Ground-state bootstrap of an anharmonic well in a magnetic field

A spinless particle of unit mass and charge moves in ℝ³, with ħ = 1, in a uniform field B = 4 along z. H = ½(p − A)² + V, with A = ½B(−y, x, 0) and
  V = 0.5(x² + y² + z²) + (x² + y² + z²)² − (x²y² + x²z² + y²z²) − 0.5xyz.
Bound the ground energy E₀ on both sides.

Bounds, including those on V and trial energies, are rounded outwards (lower ones down, upper ones up). Widths, growth factors and percentages come from the printed numbers, and keep two significant digits.

Expanded,
  H = 0.5p_x² + 0.5p_y² + 0.5p_z² − 2xp_y + 2yp_x + x⁴ + x²y² + x²z² + y⁴ + y²z² + z⁴ − 0.5xyz + 2.5x² + 2.5y² + 0.5z².
Means are averaged over the symmetries (x, y) → (−x, −y); (y, z) → (−y, −z) with complex conjugation; (x, y, z) → (y, −x, −z). The equations of motion are
  i[H, x] = p_x + 2y
  i[H, y] = p_y − 2x
  i[H, z] = p_z
  i[H, p_x] = 2p_y − 4x³ − 2xy² − 2xz² + 0.5yz − 5x
  i[H, p_y] = −2p_x − 2x²y − 4y³ − 2yz² + 0.5xz − 5y
  i[H, p_z] = −2x²z − 2y²z − 4z³ + 0.5xy − z
and stationarity gives
  O = xp_x: ⟨p_x²⟩ + 2⟨xp_y⟩ + 2⟨yp_x⟩ − 4⟨x⁴⟩ − 2⟨x²y²⟩ − 2⟨x²z²⟩ + 0.5⟨xyz⟩ − 5⟨x²⟩ = 0
  O = yp_y: ⟨p_y²⟩ − 2⟨xp_y⟩ − 2⟨yp_x⟩ − 2⟨x²y²⟩ − 4⟨y⁴⟩ − 2⟨y²z²⟩ + 0.5⟨xyz⟩ − 5⟨y²⟩ = 0
  O = zp_z: ⟨p_z²⟩ − 2⟨x²z²⟩ − 2⟨y²z²⟩ − 4⟨z⁴⟩ + 0.5⟨xyz⟩ − ⟨z²⟩ = 0
No operator lowers the ground energy, so ⟨O†[H, O]⟩ ≥ 0:
  O = x − iy: −⟨xp_y⟩ + ⟨yp_x⟩ + 2⟨x²⟩ + 2⟨y²⟩ + 1 ≥ 0
  O = p_x + ip_y: −2⟨p_x²⟩ − 2⟨p_y²⟩ + 4⟨x³p_y⟩ − 2⟨x²yp_x⟩ + 2⟨xy²p_y⟩ + 2⟨xz²p_y⟩ − 4⟨y³p_x⟩ − 2⟨yz²p_x⟩ + 0.5⟨xzp_x⟩ − 0.5⟨yzp_y⟩ + 5⟨xp_y⟩ − 5⟨yp_x⟩ + 7⟨x²⟩ + 7⟨y²⟩ + 2⟨z²⟩ + 5 ≥ 0
  O = p_x − ip_y: 2⟨p_x²⟩ + 2⟨p_y²⟩ − 4⟨x³p_y⟩ + 2⟨x²yp_x⟩ − 2⟨xy²p_y⟩ − 2⟨xz²p_y⟩ + 4⟨y³p_x⟩ + 2⟨yz²p_x⟩ − 0.5⟨xzp_x⟩ + 0.5⟨yzp_y⟩ − 5⟨xp_y⟩ + 5⟨yp_x⟩ + 7⟨x²⟩ + 7⟨y²⟩ + 2⟨z²⟩ + 5 ≥ 0
  O = p_x − ix: −⟨p_x²⟩ + 2⟨xp_y⟩ − 2⟨yp_x⟩ − 4⟨x⁴⟩ − 2⟨x²y²⟩ − 2⟨x²z²⟩ + 0.5⟨xyz⟩ + ⟨x²⟩ + ⟨y²⟩ + ⟨z²⟩ + 3 ≥ 0
  O = p_z − iz: −⟨p_z²⟩ − 2⟨x²z²⟩ − 2⟨y²z²⟩ − 4⟨z⁴⟩ + 0.5⟨xyz⟩ + ⟨x²⟩ + ⟨y²⟩ + 5⟨z²⟩ + 1 ≥ 0
Products of x and p are Weyl-ordered.

The lowest Landau level and V ≥ −0.001, which a sum of squares proves, give E₀ ≥ 1.999. With mixed moments, H equals 3.11 + Σ v†Gv, where the positive pivots of G's Gaussian elimination show that it is a sum of squares:
  v = (z², y², x², 1), G = [1, 0.5, 0.5, −0.487; 0.5, 1, 0.457, −0.43; 0.5, 0.457, 1, −0.43; −0.487, −0.43, −0.43, 0.327], pivots ≈ 1.0, 0.75, 0.69, 0.017
    v†Gv = x⁴ + 0.914x²y² + x²z² + y⁴ + y²z² + z⁴ − 0.86x² − 0.86y² − 0.974z² + 0.327
  v = (p_z, ixy, iz), G = [0.5, 0.145, −0.857; 0.145, 0.086, −0.25; −0.857, −0.25, 1.474], pivots ≈ 0.50, 0.044, 0.0051
    v†Gv = 0.5p_z² + 0.086x²y² − 0.5xyz + 1.474z² − 0.857
  v = (p_y, ip_x, iy, x), G = [0.5, −0.386, −1.29, −1; −0.386, 0.5, 1, 1.29; −1.29, 1, 3.36, 2.59; −1, 1.29, 2.59, 3.36], pivots ≈ 0.50, 0.20, 0.032, 0.032
    v†Gv = 0.5p_x² + 0.5p_y² − 2xp_y + 2yp_x + 3.36x² + 3.36y² − 2.58
So E₀ ≥ 3.11.

By themselves, squares O†O with O above weight 2 add nothing, since their leading terms can't cancel. They count in the rows that impose both ⟨O†O⟩ ≥ 0 and ⟨O†[H, O]⟩ ≥ 0. The weights are 1 for x, y and z and 2 for each momentum. The table has the least and greatest ⟨H⟩ that the constraints allow, for all O up to a weight, from exactly checked semidefinite duals. The width between them is relative to E₀ − min V ≈ 3.40.

constraints | free moments | lower | upper | width | seconds
squares only | 12 | 3.14 | none | — | 0.02
both, weight 2 | 13 | 3.14 | 3.84 | 0.21 | 0.04
both, weight 3 | 34 | 3.4017 | 3.422 | 0.0060 | 0.2
both, weight 4 | 70 | 3.4029255 | 3.40308 | 4.5×10⁻⁵ | 2
both, weight 5 | 138 | 3.40293036 | 3.40293048 | 3.5×10⁻⁸ | 25

A trial state with 24 oscillator states a mode gives E₀ ≤ 3.40293038. With constraints left out at weight 3, each bound's distance from the opposite end of the best interval, [3.40293036, 3.40293038], grows by the factor in brackets:

restriction | lower | upper
momenta appear in no product | 3.388 (×12) | 3.81 (×21)
no O above weight 2 mixes variables | 3.388 (×12) | 3.439 (×1.9)
⟨O†[H, O]⟩ ≥ 0 only to weight 2, stationarity kept | 3.14 (×210) | 3.84 (×23)
⟨O†O⟩ only to weight 2 | 3.14 (×210) | 3.84 (×23)

With ⟨H⟩ at most the trial state's energy, the constraints bound other means, beside uncertified values.

mean of | certified at weight 3 | an optimum with squares only
L = xp_y − yp_x | [−0.0001, 0.0026] | 0.00057
x² + y² | [0.3559, 0.3577] | 0.39
(x² + y²)² | [0.2461, 0.2499] | 0.15

The trial states (x + iy)ᵐ exp(−(x² + y²)/4v − z²/0.92) have energies
  m = 0: 0.25/v + 187951/230000 + 5.46v + 7v² ≤ 3.416 at v = 0.18
  m = 1: 0.5/v − 272049/230000 + 10.92v + 21v² ≤ 4.222 at v = 0.17
At B = 0, weight 3 and a trial state put the ground energy in [2.5864, 2.5887], so the diamagnetic shift is in [0.81423, 0.81654]. Keeping the zero-field state adds B²⟨x² + y²⟩/8 ≈ 0.943, which is 15% above the shift's upper bound. In other fields, at weight 3:

B | E₀ | ⟨xp_y − yp_x⟩
2 | [2.812, 2.843] | [−0.003, 0.010]
6 | [4.193, 4.209] | [−0.0002, 0.0075]
8 | [5.080, 5.096] | [0.000009, 0.0065]